Five spins coupled to three boson modes

X and Z are Pauli matrices, a string is a product of them, and a₁, a₂ and a₃ annihilate bosons. Enclose the lowest eigenvalue E₀ of
  (a) H = Z₁Z₂ + Z₁Z₅ − 4X₁ − 3X₂ − 4X₃ − 2X₄ − 2X₅ + a₁†a₁ + (a₁ + a₁†)(Z₁ + Z₂ + Z₃ + 2Z₅) + a₂†a₂ + (a₂ + a₂†)(Z₁ − Z₃ + 2Z₅) + 2a₃†a₃ + (a₃ + a₃†)(Z₂ + 2Z₄ + Z₅)
  (b) H = −Z₁Z₂ + Z₁Z₅ − 3X₁ − 4X₂ − 4X₃ − 2X₄ − 2X₅ + a₁†a₁ + (a₁ + a₁†)(2Z₁ + Z₂ + Z₃ + Z₅) + 4a₂†a₂ + (a₂ + a₂†)(2Z₁ + 2Z₃ + Z₅) + 2a₃†a₃ + (a₃ + a₃†)(Z₂ + 2Z₄ + Z₅)
  (c) H = −2Z₁Z₂ − Z₁Z₅ − X₁ − 2X₂ − 4X₃ − 4X₄ − 4X₅ + 2a₁†a₁ + (a₁ + a₁†)(Z₁ + 2Z₂ + Z₃ + Z₅) + 2a₂†a₂ + (a₂ + a₂†)(Z₁ + Z₃ + 2Z₅) + a₃†a₃ + (a₃ + a₃†)(Z₂ − Z₄ + Z₅)

Bounds are rounded outwards (lower ones down, upper ones up). Percentages come from the rounded numbers as printed.

(a) A mode of frequency ω that couples to a spin operator Q has ωa†a + (a + a†)Q = ω(a + Q/ω)†(a + Q/ω) − Q²/ω. The first term is nonnegative, and is dropped. Here Q²/ω is
  (Z₁ + Z₂ + Z₃ + 2Z₅)²/1 = 7 + 2Z₁Z₂ + 2Z₁Z₃ + 4Z₁Z₅ + 2Z₂Z₃ + 4Z₂Z₅ + 4Z₃Z₅, for a₁
  (Z₁ − Z₃ + 2Z₅)²/1 = 6 − 2Z₁Z₃ + 4Z₁Z₅ − 4Z₃Z₅, for a₂
  (Z₂ + 2Z₄ + Z₅)²/2 = 3 + 2Z₂Z₄ + Z₂Z₅ + 2Z₄Z₅, for a₃
so H ≥ −16 + K, with K = −Z₁Z₂ − 7Z₁Z₅ − 4X₁ − 3X₂ − 4X₃ − 2X₄ − 2X₅ − 2Z₂Z₃ − 5Z₂Z₅ − 2Z₂Z₄ − 2Z₄Z₅. On any set of mutually anticommuting strings P, Σ⟨P⟩² ≤ 1, because the operator Σ⟨P⟩P has the mean Σ⟨P⟩² and squares to that same number. These inequalities can be added with weights. The weighted sets
  1 × {Z₁Z₂, X₁}
  4 × {X₃, Z₂Z₃}
  1 × {X₂, Z₂Z₄}
  1 × {X₄, Z₂Z₄}
  5 × {Z₁Z₅, X₁}
  2 × {Z₁Z₅, X₅}
  4 × {X₂, Z₂Z₅}
  1 × {X₅, Z₂Z₅}
  2 × {X₄, Z₄Z₅}
add up to ⟨Z₁Z₂⟩² + 7⟨Z₁Z₅⟩² + 6⟨X₁⟩² + 5⟨X₂⟩² + 4⟨X₃⟩² + 3⟨X₄⟩² + 3⟨X₅⟩² + 4⟨Z₂Z₃⟩² + 5⟨Z₂Z₅⟩² + 2⟨Z₂Z₄⟩² + 2⟨Z₄Z₅⟩² ≤ 21. By Cauchy–Schwarz, with each squared coupling divided by its coefficient in that sum,
  ⟨K⟩² ≤ 21·(1 + 49/7 + 16/6 + 9/5 + 16/4 + 4/3 + 4/3 + 4/4 + 25/5 + 4/2 + 4/2) = 3059/5,
so E₀ ≥ −40.7346.

For an upper bound, give the spins (⟨Z⟩, ⟨X⟩) = (0.96, 0.28), (0.96, 0.28), (0.8, 0.6), (0.96, 0.28), (1, 0), so that ⟨Q⟩ is 4.72 for a₁, 2.16 for a₂ and 3.88 for a₃. A coherent state with a = −⟨Q⟩/ω adds −⟨Q⟩²/ω, and ⟨H⟩ = 0.96·0.96 + 0.96 − 4·0.28 − 3·0.28 − 4·0.6 − 2·0.28 − 22.2784 − 4.6656 − 0.5·15.0544 = −37.5096.

Hence −40.7346 ≤ E₀ ≤ −37.5096, a gap of 8.6% of the trial energy's depth below the mean over all spin states with no bosons (at 0).

(b) Here Q²/ω is
  (2Z₁ + Z₂ + Z₃ + Z₅)²/1 = 7 + 4Z₁Z₂ + 4Z₁Z₃ + 4Z₁Z₅ + 2Z₂Z₃ + 2Z₂Z₅ + 2Z₃Z₅, for a₁
  (2Z₁ + 2Z₃ + Z₅)²/4 = 9/4 + 2Z₁Z₃ + Z₁Z₅ + Z₃Z₅, for a₂
  (Z₂ + 2Z₄ + Z₅)²/2 = 3 + 2Z₂Z₄ + Z₂Z₅ + 2Z₄Z₅, for a₃
so H ≥ −49/4 + K, with K = −5Z₁Z₂ − 4Z₁Z₅ − 3X₁ − 4X₂ − 4X₃ − 2X₄ − 2X₅ − 6Z₁Z₃ − 2Z₂Z₃ − 3Z₂Z₅ − 3Z₃Z₅ − 2Z₂Z₄ − 2Z₄Z₅. The weighted sets
  3 × {Z₁Z₂, X₁}
  2 × {Z₁Z₂, X₂}
  2 × {X₁, Z₁Z₃}
  4 × {X₃, Z₁Z₃}
  2 × {X₂, Z₂Z₃}
  2 × {X₄, Z₂Z₄}
  4 × {Z₁Z₅, X₅}
  3 × {X₂, Z₂Z₅}
  3 × {X₃, Z₃Z₅}
  2 × {X₄, Z₄Z₅}
add up to 5⟨Z₁Z₂⟩² + 4⟨Z₁Z₅⟩² + 5⟨X₁⟩² + 7⟨X₂⟩² + 7⟨X₃⟩² + 4⟨X₄⟩² + 4⟨X₅⟩² + 6⟨Z₁Z₃⟩² + 2⟨Z₂Z₃⟩² + 3⟨Z₂Z₅⟩² + 3⟨Z₃Z₅⟩² + 2⟨Z₂Z₄⟩² + 2⟨Z₄Z₅⟩² ≤ 27. By Cauchy–Schwarz,
  ⟨K⟩² ≤ 27·(25/5 + 16/4 + 9/5 + 16/7 + 16/7 + 4/4 + 4/4 + 36/6 + 4/2 + 9/3 + 9/3 + 4/2 + 4/2) = 33426/35,
so E₀ ≥ −43.1536.

For an upper bound, give the spins (⟨Z⟩, ⟨X⟩) = (1, 0), (0.96, 0.28), (0.96, 0.28), (0.96, 0.28), (1, 0), so that ⟨Q⟩ is 4.92 for a₁, 4.92 for a₂ and 3.88 for a₃. Then ⟨H⟩ = −0.96 + 1 − 4·0.28 − 4·0.28 − 2·0.28 − 24.2064 − 0.25·24.2064 − 0.5·15.0544 = −40.5452.

Hence −43.1536 ≤ E₀ ≤ −40.5452, a gap of 6.4% of the trial energy's depth below the mean over all spin states with no bosons (at 0).

(c) Here Q²/ω is
  (Z₁ + 2Z₂ + Z₃ + Z₅)²/2 = 7/2 + 2Z₁Z₂ + Z₁Z₃ + Z₁Z₅ + 2Z₂Z₃ + 2Z₂Z₅ + Z₃Z₅, for a₁
  (Z₁ + Z₃ + 2Z₅)²/2 = 3 + Z₁Z₃ + 2Z₁Z₅ + 2Z₃Z₅, for a₂
  (Z₂ − Z₄ + Z₅)²/1 = 3 − 2Z₂Z₄ + 2Z₂Z₅ − 2Z₄Z₅, for a₃
so H ≥ −19/2 + K, with K = −4Z₁Z₂ − 4Z₁Z₅ − X₁ − 2X₂ − 4X₃ − 4X₄ − 4X₅ − 2Z₁Z₃ − 2Z₂Z₃ − 4Z₂Z₅ − 3Z₃Z₅ + 2Z₂Z₄ + 2Z₄Z₅. The weighted sets
  3 × {Z₁Z₂, X₁}
  3 × {Z₁Z₂, X₂}
  3 × {X₃, Z₁Z₃}
  3 × {X₃, Z₂Z₃}
  4 × {X₄, Z₂Z₄}
  6 × {Z₁Z₅, X₅}
  2 × {X₂, Z₂Z₅}
  4 × {X₅, Z₂Z₅}
  5 × {X₃, Z₃Z₅}
  4 × {X₄, Z₄Z₅}
add up to 6⟨Z₁Z₂⟩² + 6⟨Z₁Z₅⟩² + 3⟨X₁⟩² + 5⟨X₂⟩² + 11⟨X₃⟩² + 8⟨X₄⟩² + 10⟨X₅⟩² + 3⟨Z₁Z₃⟩² + 3⟨Z₂Z₃⟩² + 6⟨Z₂Z₅⟩² + 5⟨Z₃Z₅⟩² + 4⟨Z₂Z₄⟩² + 4⟨Z₄Z₅⟩² ≤ 37. By Cauchy–Schwarz,
  ⟨K⟩² ≤ 37·(16/6 + 16/6 + 1/3 + 4/5 + 16/11 + 16/8 + 16/10 + 4/3 + 4/3 + 16/6 + 9/5 + 4/4 + 4/4) = 42032/55,
so E₀ ≥ −37.1445.

For an upper bound, give the spins (⟨Z⟩, ⟨X⟩) = (−1, 0), (−1, 0), (−0.96, 0.28), (0.8, 0.6), (−0.96, 0.28), so that ⟨Q⟩ is −4.92 for a₁, −3.88 for a₂ and −2.76 for a₃. Then ⟨H⟩ = −2·(−1)·(−1) − (−1)·(−0.96) − 4·0.28 − 4·0.6 − 4·0.28 − 0.5·24.2064 − 0.5·15.0544 − 7.6176 = −34.848.

Hence −37.1445 ≤ E₀ ≤ −34.848, a gap of 6.6% of the trial energy's depth below the mean over all spin states with no bosons (at 0).